Handy–Bessis bounds for the potential 0.25x⁴ + 4x³ on x > 0

A particle is held in x > 0 by a hard wall, where ψ = 0. It has H = ½p² + V, with V = 0.25x⁴ + 4x³ and ħ = m = 1. Bound the lowest level, E₀.

Bounds, including derived ones, are rounded outwards (lower ones down, upper ones up). Widths come from the printed numbers.

The lowest state has no node, so μₜ = ∫xᵗψ dx are the moments of a positive measure. For a test function h, (H − E)h = R with
  R = −0.5h″ + (0.25x⁴ + 4x³ − E)h.
At E = E₀, ∫Rψ dx = −σh(0), where σ = 0.5|ψ′| at x = 0. Taking h = xᵗ gives
  0.25μₜ₊₄ + 4μₜ₊₃ − Eμₜ − 0.5t(t − 1)μₜ₋₂ + σδₜ₀ = 0
With μ₀ = 1, in terms of E, μ₁, μ₂, μ₃ and μ₄,
  σ = E − 4μ₃ − 0.25μ₄
  μ₅ = 4Eμ₁ − 16μ₄
  μ₆ = 4 − 64Eμ₁ + 4Eμ₂ + 256μ₄
  μ₇ = −64 + 12μ₁ + 1024Eμ₁ − 64Eμ₂ + 4Eμ₃ − 4096μ₄

Their Hankel matrix must be positive, also when weighted by x. For instance,
  μ₃μ₅ − μ₄² = 4Eμ₁μ₃ − 16μ₃μ₄ − μ₄² ≥ 0
  μ₄μ₆ − μ₅² = 4μ₄ − 16E²μ₁² + 64Eμ₁μ₄ + 4Eμ₂μ₄ ≥ 0
Where that fails, some h has R > 0 and is not negative at a wall, which the integral above forbids at E₀. At E = 3,
  h = x⁴ − 7x² + 7.6x + 0.04
  h″ = 12x² − 14
  R = 0.25x⁸ + 4x⁷ − 1.75x⁶ − 26.1x⁵ + 27.41x⁴ + 0.16x³ + 15x² − 22.8x + 6.88
R is positive for x > 0, with minimum 0.11 at x ≈ 0.541. As h > 0 too, the local energy E + R/h exceeds E, and E₀ > 3 (Barta).
At E = 4.5,
  h = x⁶ + 20x⁵ − 100x⁴ + 140x³ − 35x² − 33x + 0.1
  h″ = 30x⁴ + 400x³ − 1200x² + 840x − 70
  R = 0.25x¹⁰ + 9x⁹ + 55x⁸ − 365x⁷ + 546.75x⁶ − 238.25x⁵ + 303.025x⁴ − 829.6x³ + 757.5x² − 271.5x + 34.55
R is positive for x > 0, with minimum 0.32 at x ≈ 0.877. Here h(0) = 0.1, and h changes sign at x ≈ 0.00302 and 1.37. Kept only where h < 0, so that hR < 0, the test function is a trial state of energy below E, so E₀ < 4.5.
The table has the best bounds found as more moments are used, each with an exactly checked h. Diagonalization guides the search for E. The interval's width is relative to the first excitation energy, E₁ − E₀ ≈ 7.21.

moments up to | matrix size | E₀ | width | seconds
x⁴ | 3 | ≥ −0.1 | — | 0.03
x⁶ | 4 | ≥ −0.1 | — | 0.04
x⁸ | 5 | ≥ 3.2 | — | 0.06
x¹⁰ | 6 | [3.65, 4.34] | 0.096 | 0.07
x¹² | 7 | [3.99, 4.12] | 0.018 | 0.08
x¹⁴ | 8 | [4.044, 4.070] | 0.0036 | 0.08
x¹⁶ | 9 | [4.0468, 4.0523] | 7.6×10⁻⁴ | 0.1
x²⁰ | 11 | [4.05130, 4.051472] | 2.4×10⁻⁵ | 0.2
x²⁴ | 13 | [4.0514303, 4.0514339] | 5.0×10⁻⁷ | 0.3
x²⁸ | 15 | [4.05143243, 4.05143253] | 1.4×10⁻⁸ | 0.3

With moments up to x¹⁰: without the matrix weighted by x, only E₀ ≥ 3.1 is found. Any positive factor may multiply both the measure and the test function, which changes the recursion. With moments up to x¹⁰, and factors scaled to the diagonalized state's size:

factor | E₀ | width
exp(−x) | [3.63, 4.18] | 0.076
exp(−2x) | [3.88, 4.42] | 0.075
exp(−6x) | [3.75, 4.39] | 0.089
exp(−0.7x²) | [3.94, 4.089] | 0.021
exp(−2x²) | [4.029, 4.0533] | 0.0034
exp(−4x²) | [−93.1, 4.8] | 14

With the factor exp(−2x²),
  R = −0.5h″ + 4xh′ + (0.25x⁴ + 4x³ − 8x² + 2 − E)h
  0.25μₜ₊₄ + 4μₜ₊₃ − 8μₜ₊₂ + [2(2t + 1) − E]μₜ − 0.5t(t − 1)μₜ₋₂ + σδₜ₀ = 0
At E = 3.9,
  h = x⁴ + 500x³ − 20x² + 800x + 2
  h′ = 4x³ + 1500x² − 40x + 800
  h″ = 12x² + 3000x − 40
  R = 0.25x⁸ + 129x⁷ + 1987x⁶ − 3880x⁵ + 3374.6x⁴ − 1342x³ − 144x² + 180x + 16.2
R is positive for x > 0, with minimum 12 at x ≈ 0.658. Also h > 0, so E₀ > 3.9.
At E = 4.055,
  h = x⁶ − x⁵ + x⁴ − 6.2x³ − 0.01x² − 9.26x + 0.0005
  h′ = 6x⁵ − 5x⁴ + 4x³ − 18.6x² − 0.02x − 9.26
  h″ = 30x⁴ − 20x³ + 12x² − 37.2x − 0.02
  R = 0.25x¹⁰ + 3.75x⁹ − 11.75x⁸ + 10.45x⁷ − 10.8575x⁶ + 29.3x⁵ − 38.014875x⁴ + 22.423x³ − 6.06345x² + 0.5893x + 0.0089725
R is positive for x > 0, with minimum 0.0017 at x ≈ 0.344. Here h(0) = 0.0005, and h changes sign at x ≈ 5.40×10⁻⁵ and 2.21, so E₀ < 4.055.

moments up to | E₀ with this factor | width | seconds
x⁴ | ≥ −2.2 | — | 0.03
x⁶ | ≥ 1.8 | — | 0.04
x⁸ | [3.95, 4.28] | 0.046 | 0.04
x¹⁰ | [4.029, 4.0533] | 0.0034 | 0.05
x¹² | [4.05123, 4.0533] | 2.9×10⁻⁴ | 0.07
x¹⁴ | [4.051397, 4.05153] | 1.8×10⁻⁵ | 0.08
x¹⁶ | [4.051426, 4.0514334] | 1.0×10⁻⁶ | 0.1
x²⁰ | [4.05143242, 4.05143248] | 8.3×10⁻⁹ | 0.1

Together, these bounds put E₀ in [4.05143243, 4.05143248]. E₀ is concave in the coefficient of x⁴ in V, with slope ⟨x⁴⟩. The same method gives E₀ ≥ 4.0169376 at 0.15 and E₀ ≥ 4.0851649 at 0.35. The chords to E₀ ≤ 4.05143248 at 0.25 put ⟨x⁴⟩ in [0.3373, 0.3450], and diagonalization gives 0.3411.

Let E* be the lowest level for V = 0.25x⁴ + 2x³. With test functions exp(−2x²) h,
  R = −0.5h″ + 4xh′ + (0.25x⁴ + 2x³ − 8x² + 2 − E)h
  0.25μₜ₊₄ + 2μₜ₊₃ − 8μₜ₊₂ + [2(2t + 1) − E]μₜ − 0.5t(t − 1)μₜ₋₂ + σδₜ₀ = 0
  σ = −2 + E + 8μ₂ − 2μ₃ − 0.25μ₄
  μ₅ = −24μ₁ + 4Eμ₁ + 32μ₃ − 8μ₄
  μ₆ = 4 + 192μ₁ − 32Eμ₁ − 40μ₂ + 4Eμ₂ − 256μ₃ + 96μ₄
At E = 2.7,
  h = x⁴ + 0.3x³ − 0.1x² + 1.1x + 0.01
  h′ = 4x³ + 0.9x² − 0.2x + 1.1
  h″ = 12x² + 1.8x − 0.2
  R = 0.25x⁸ + 2.075x⁷ − 7.425x⁶ − 2.325x⁵ + 18.3025x⁴ − 5.39x³ − 6.81x² + 2.73x + 0.093
R is positive for x > 0, with minimum 0.019 at x ≈ 0.578. Also h > 0, so E* > 2.7.
At E = 3.21,
  h = x⁶ − 4x⁵ + 3x⁴ − 4.2x³ − 0.1x² − 3.25x + 0.001
  h′ = 6x⁵ − 20x⁴ + 12x³ − 12.6x² − 0.2x − 3.25
  h″ = 30x⁴ − 80x³ + 36x² − 25.2x − 0.2
  R = 0.25x¹⁰ + x⁹ − 15.25x⁸ + 36.95x⁷ − 9.635x⁶ − 42.5725x⁵ + 23.67025x⁴ + 20.684x³ − 18.687x² + 3.5325x + 0.09879
R is positive for x > 0, with minimum 0.0055 at x ≈ 0.472. Here h(0) = 0.001, and h changes sign at x ≈ 3.08×10⁻⁴ and 3.51, so E* < 3.21.
Moments up to x²⁰ put E* in [3.15139739, 3.15139744], and E* − E₀ in [−0.90003509, −0.90003499].